A moment hierarchy for spins 3/2 on a triakis icosahedron

All 32 sites have spin s = 3/2. H = Σ J Sᵢ·Sⱼ over 90 bonds:
J = 1 on the path 1–2–…–13, the path 14–15–…–18, 1–8, 1–29, 2–4, 2–5, 2–6, 2–7, 2–8, 2–26, 2–28, 2–29, 3–26, 4–6, 4–12, 4–13, 4–20, 4–21, 4–26, 4–27, 6–8, 6–9, 6–10, 6–11, 6–12, 6–13, 8–10, 8–14, 8–15, 8–29, 8–30, 10–12, 10–14, 10–15, 10–16, 10–17, 10–18, 12–17, 12–18, 12–19, 12–20, 12–21, 15–17, 15–22, 15–23, 15–29, 15–30, 15–31, 17–19, 17–20, 17–22, 17–23, 17–24, 19–20, 20–21, 20–23, 20–24, 20–25, 20–26, 20–27, 22–23, 23–24, 23–25, 23–26, 23–29, 23–31, 23–32, 25–26, 26–27, 26–28, 26–29, 26–32, 28–29, 29–30, 29–31, 29–32
It has 1.8×10¹⁹ states and 120 site symmetries. Enclose its ground-state energy E₀.

Bounds are rounded outwards (lower ones down, upper ones up). Gaps and percentages come from the printed bounds.

Luttinger–Tisza. As a matrix, J + diag(μ) ⪰ 0 for μ = 2 on {1,3,5,7,9,11,13,14,16,18,19,21,22,24,25,27,28,30,31,32} and 2.5 on {2,4,6,8,10,12,15,17,20,23,26,29}. Then H + ½Σ μSᵢ² is a sum of squares, and E₀ ≥ −½Σ μ s(s+1) = −½(20×2×3.75 + 12×2.5×3.75) ≥ −131.250. With s² instead, unentangled states have ⟨H⟩ ≥ −78.750.

Or split H into solvable pieces and their symmetry images, and add up the minima. S(A) sums the spins on the sites A:
  0.5 S₂·S(1,3,5,7,28) ≥ −0.5×(3/2)×(15/2 + 1) = −6.375 [12 images]
  0.25 S(1,2,8,29)² ≥ 0 [20 images]
Pairs in several pieces get their full J: 2×0.5 = 1 on 1–2, 2–4 (and pairs equivalent by symmetry). Subtract the squares' s(s+1) terms, 20×3.75 = 75. So E₀ ≥ −12×6.375 − 75 = −151.5.

Matrix-product states of spin 15 keeping 10, 30, 100 and 300 multiplets (120 s) certify E₀ ≤ −91.404, −94.807, −97.053 and −98.129. From below, minimize ⟨H⟩ over moments that obey ⟨O†O⟩ ≥ 0 for O in a growing span of operators, and two commutator conditions that any ground state meets. Quadratics are Sᵢ·Sⱼ, Sᵢ×Sⱼ and the symmetric traceless tensors SᵢᵃSⱼᵇ (also with i = j). Gaps are relative to the best trial energy, −98.129:
  the identity and the 32 spins, which is Luttinger–Tisza with the best μ (12 moments, <0.1 s): E₀ ≥ −131.250, gap 34%
  + quadratics on the 90 bonds (171 moments, 0.2 s): E₀ ≥ −106.979, gap 9.0%
  + quadratics on 330 pairs within distance 2 (1026 moments, 4 s): E₀ ≥ −104.290, gap 6.3%
  + quadratics on all 496 pairs (1221 moments, 9 s): E₀ ≥ −104.213, gap 6.2%
  + ⟨[H, Sᵢ·Sⱼ×Sₖ]⟩ = 0 (1221 moments, 8 s): no gain at this precision
  + ⟨[O†, [H, O]]⟩ ≥ 0 (1221 moments, 20 s): E₀ ≥ −103.973, gap 6.0%
So −3.2492 ≤ E₀/32 ≤ −3.0665. Entanglement gains at least −78.75 + 98.129 = 19.379, and the enclosure's width, 5.844, is 30% of that.

The quadratics gain 27.037 in reaching −104.213. That bound falls to −110.205 (22% of the gain lost) without Sᵢ·Sⱼ, falls to −126.640 (83% of the gain lost) without Sᵢ×Sⱼ and barely changes without the tensors.

Uncertified mean ⟨Sᵢ·Sⱼ⟩ in the last relaxation (trial state in brackets), for 400 of the 496 pairs:
  distance 1: −1.94 (−1.91) on 60 pairs like 1–2, 0.42 (0.55) on 30 pairs like 2–4
  distance 2: 1.25 (1.67) on 60 pairs like 1–3, −0.46 (−0.99) on 60 pairs like 1–4, −0.45 (−0.89) on 60 pairs like 1–6, 1.76 (1.91) on 30 pairs like 1–7, 0.28 (0.76) on 30 pairs like 2–10
  distance 3: 0.75 (1.46) on 60 pairs like 1–11
  distance 4: 0.88 (1.56) on 10 pairs like 1–19
The pieces' gap of 54% arises as the trial state's unrounded correlations give 0.5 S₂·S(1,3,5,7,28) ≈ −4.8 against −6.375 and 0.25 S(1,2,8,29)² ≈ 1.7 against 0.

With ⟨H⟩ at most the trial energy, quadratics and commutators certify that in any ground state ⟨Sᵢ·Sⱼ⟩, averaged over the 30 pairs like 2–4, is in [−0.48, 1.29], which leaves its sign open. Likewise S(S+1) ≤ 389.8, so the total spin is at most 19.